The 6dδ level of CaH²⁰⁺ at R = 0.5 bohr

An electron in ℝ³ has H = −½Δ − 20/r_A − 1/r_B in atomic units, with A and B fixed 0.5 apart. In ξ = (r_A+r_B)/0.5 and η = (r_B−r_A)/0.5, 6dδ has axial angular momentum m = 2, 3 nodes in ξ and no node in η. We enclose the 6dδ eigenvalue E.

Bounds are rounded outwards (lower ones down, upper ones up). Gaps and percentages come from the printed numbers, unless stated otherwise.

At R = 0 the level is the 6d state of charge 21, at −49/8. At large R, 6dδ becomes A's n = 6 parabolic state with n₁ = 3, n₂ = 0, at −50/9.

With E = −8p², 2r_Ar_B(H−E) splits into
X = −∂(ξ²−1)∂ + 4/(ξ²−1) + p²(ξ²−1) − 10.5ξ on ξ > 1 and Y = −∂(1−η²)∂ + 4/(1−η²) + p²(1−η²) − 9.5η on |η| < 1.
Let α be X's fourth eigenvalue, and β Y's lowest. Both grow with p, and they cancel at the p of 6dδ. So any p and λ with α ≥ λ ≥ −β prove E ≥ −8p², and the reverse inequalities prove the reverse.

For a lower bound take p = 1.1 and λ = 0, and put ν = 10.5/2p = 105/22 and x = 2.2(ξ−1). Expand in Laguerre functions, f = x e^(−x/2) Σ cₖLₖ⁽²⁾(x), whose squared norms go as the binomials C(k+2,2). X is the diagonal 4.4(k+3/2) − ν(ν−1) − 10.5, plus D†D with D = x d/dx + x/2 − 83/22, minus 4.4/(x+4.4). D†D is a sum of squares that link neighbouring k. The last term is −1 plus more squares, since f²x/(x+4.4) is the minimum of (f−d)² + xd²/4.4 over a second series d with coefficients dₖ. Dropping the squares that reach k ≥ 6 can only lower X. It leaves a diagonal tail ≥ 3.49 and this form, exact in the proof and rounded here:
−22.91c₀² − 55.52c₁² − 84.64c₂² − 97.06c₃² − 79.59c₄² − 19.03c₅² + (2.773c₀ + 3c₁)² + 3(1.773c₁ + 4c₂)² + 6(0.7727c₂ + 5c₃)² + 10(−0.2273c₃ + 6c₄)² + 15(−1.227c₄ + 7c₅)² + (c₀ − d₀)² + 3(c₁ − d₁)² + 6(c₂ − d₂)² + 10(c₃ − d₃)² + 15(c₄ − d₄)² + 21(c₅ − d₅)² + 0.6818(d₀ − d₁)² + 2.727(d₁ − d₂)² + 6.818(d₂ − d₃)² + 13.64(d₃ − d₄)² + 23.86(d₄ − d₅)².
Gaussian elimination, here and below on the exact form, gives the pivots 1.68 (d₀), −14.8 (c₀), 6.14 (d₁), −31.1 (c₁), 14.4 (d₂), −15.9 (c₂), 27.9 (d₃), 89.4 (c₃), 45.3 (d₄), 310 (c₄), 32.0 (d₅), 665 (c₅). Each negative one counts an eigenvalue under λ, and with 3 negative pivots, α ≥ 0.

On series Σ (2l+1)uₗPₗ⁽²⁾(η) of associated Legendre functions, Y has the form Σ C(l+2,4)[(2l+1)(l²+l−9.5)uₗ² + 9.5(l+3)(uₗ−uₗ₊₁)² + 1.21(l+3)(l+4)(uₗ−uₗ₊₂)²/(2l+3)]. Dropping the squares that reach l ≥ 6 leaves a tail ≥ 32.5 and this symmetric 4×4 band matrix:
l | diagonal | to l+1 | to l+2 | pivot
2 | 35.19 | −47.5 | −5.186 | 35.2
3 | 448.2 | −285 | −28.23 | 384
4 | 2705 | −997.5 | – | 2482
5 | 8918 | – | – | 8498
With no negative pivot, β ≥ 0 and E ≥ −8(1.1)² ≥ −9.7.

For an upper bound keep every square, but set the coefficients with k ≥ 6 or l ≥ 6 to zero, which can only raise α and β. At p = 0.865, λ = −4.8 and ν = 1050/173, X + 4.8 gives
−32.28c₀² − 86.45c₁² − 152.1c₂² − 219.0c₃² − 276.6c₄² − 314.5c₅² + (4.069c₀ + 3c₁)² + 3(3.069c₁ + 4c₂)² + 6(2.069c₂ + 5c₃)² + 10(1.069c₃ + 6c₄)² + 15(0.06936c₄ + 7c₅)² + 21(−0.9306c₅)² + (c₀ − d₀)² + 3(c₁ − d₁)² + 6(c₂ − d₂)² + 10(c₃ − d₃)² + 15(c₄ − d₄)² + 21(c₅ − d₅)² + 0.8671(d₀ − d₁)² + 3.468(d₁ − d₂)² + 8.671(d₂ − d₃)² + 17.34(d₃ − d₄)² + 30.35(d₄ − d₅)² + 48.55d₅²,
with pivots 1.87 (d₀), −15.3 (c₀), 6.95 (d₁), −38.1 (c₁), 16.5 (d₂), −40.3 (c₂), 31.8 (d₃), 39.8 (c₃), 51.3 (d₄), −4.98 (c₄), 82.0 (d₅), 465 (c₅), so α < −4.8. Y − 4.8 gives Σ C(l+2,4)[(2l+1)(l²+l−14.3)uₗ² + 9.5(l+3)(uₗ−uₗ₊₁)² + 0.748225(l+3)(l+4)(uₗ−uₗ₊₂)²/(2l+3)], which is about −136 at (u₂, u₃, u₄, u₅) = (22, 5, 1, 0). So β < 4.8 and E < −5.9.

Keeping N Laguerre and L Legendre terms, and tuning p, gives these bounds on E. The spreads are the distances between the two bounds on α, and on β, at the true p.
N | L | α spread | β spread | lower | upper | gap/(−E) | time
0 | 0 | – | – | −15.8 | none | – | 7 ms
5 | 2 | 11 | 4 | −9.61 | −5.96 | 61% | 20 ms
6 | 4 | 8 | 0.02 | −7.81 | −6.03 | 30% | 10 ms
8 | 4 | 4 | 0.02 | −6.59 | −6.03 | 9.3% | 10 ms
10 | 4 | 5×10⁻⁸ | 0.02 | −6.0347 | −6.0307 | 0.066% | 10 ms
10 | 6 | 5×10⁻⁸ | 7×10⁻⁶ | −6.0308639 | −6.0308621 | 3.0×10⁻⁵% | 10 ms
10 | 8 | 5×10⁻⁸ | 6×10⁻¹⁰ | −6.030862223 | −6.030862211 | 2.0×10⁻⁷% | 10 ms
The first row, with no squares, solves 18p + 5.25/p − 27.5625/p² = 15. With long cuts but one whole group of squares omitted, the bound is −11.1 without D†D (84% too low), −8.20 without 9.5(1−η) (36% too low), −6.18 without p²(1−η²) (2.5% too low) and −6.15 without the differences of the dₖ (2.0% too low).

Uncertified, the eigenfunctions of X and Y for 6dδ have ⟨ξ⟩ = 4.350, ⟨ξ²⟩ = 33.17, ⟨η⟩ = 0.372 and ⟨η²⟩ = 0.236. So ⟨1/r_A⟩ = 4(4.350 + 0.372)/(33.17 − 0.236) = 0.574, ⟨1/r_B⟩ = 4(4.350 − 0.372)/(33.17 − 0.236) = 0.483. Their unrounded values give ⟨−½Δ⟩ = 5.92 and, by the virial theorem, dE/dR = 0.22.

Changing the number of ξ nodes from 3, cuts that reach a gap of 0.01% before rounding give:
level | ξ, η nodes | p | N | L | E
3dδ | 0, 0 | 1.7 | 2 | 6 | [−23.732, −23.731]
4dδ | 1, 0 | 1.3 | 3 | 5 | [−13.462, −13.460]
5dδ | 2, 0 | 1.0 | 5 | 5 | [−8.6571, −8.6567]
6dδ | 3, 0 | 0.87 | 10 | 5 | [−6.0310, −6.0308]
7dδ | 4, 0 | 0.75 | 16 | 5 | [−4.4409, −4.4408]
Written as −441/(2(n−δ)²), their midpoints have the quantum defects δ ≈ −0.048, −0.047, −0.047, −0.047 and −0.046.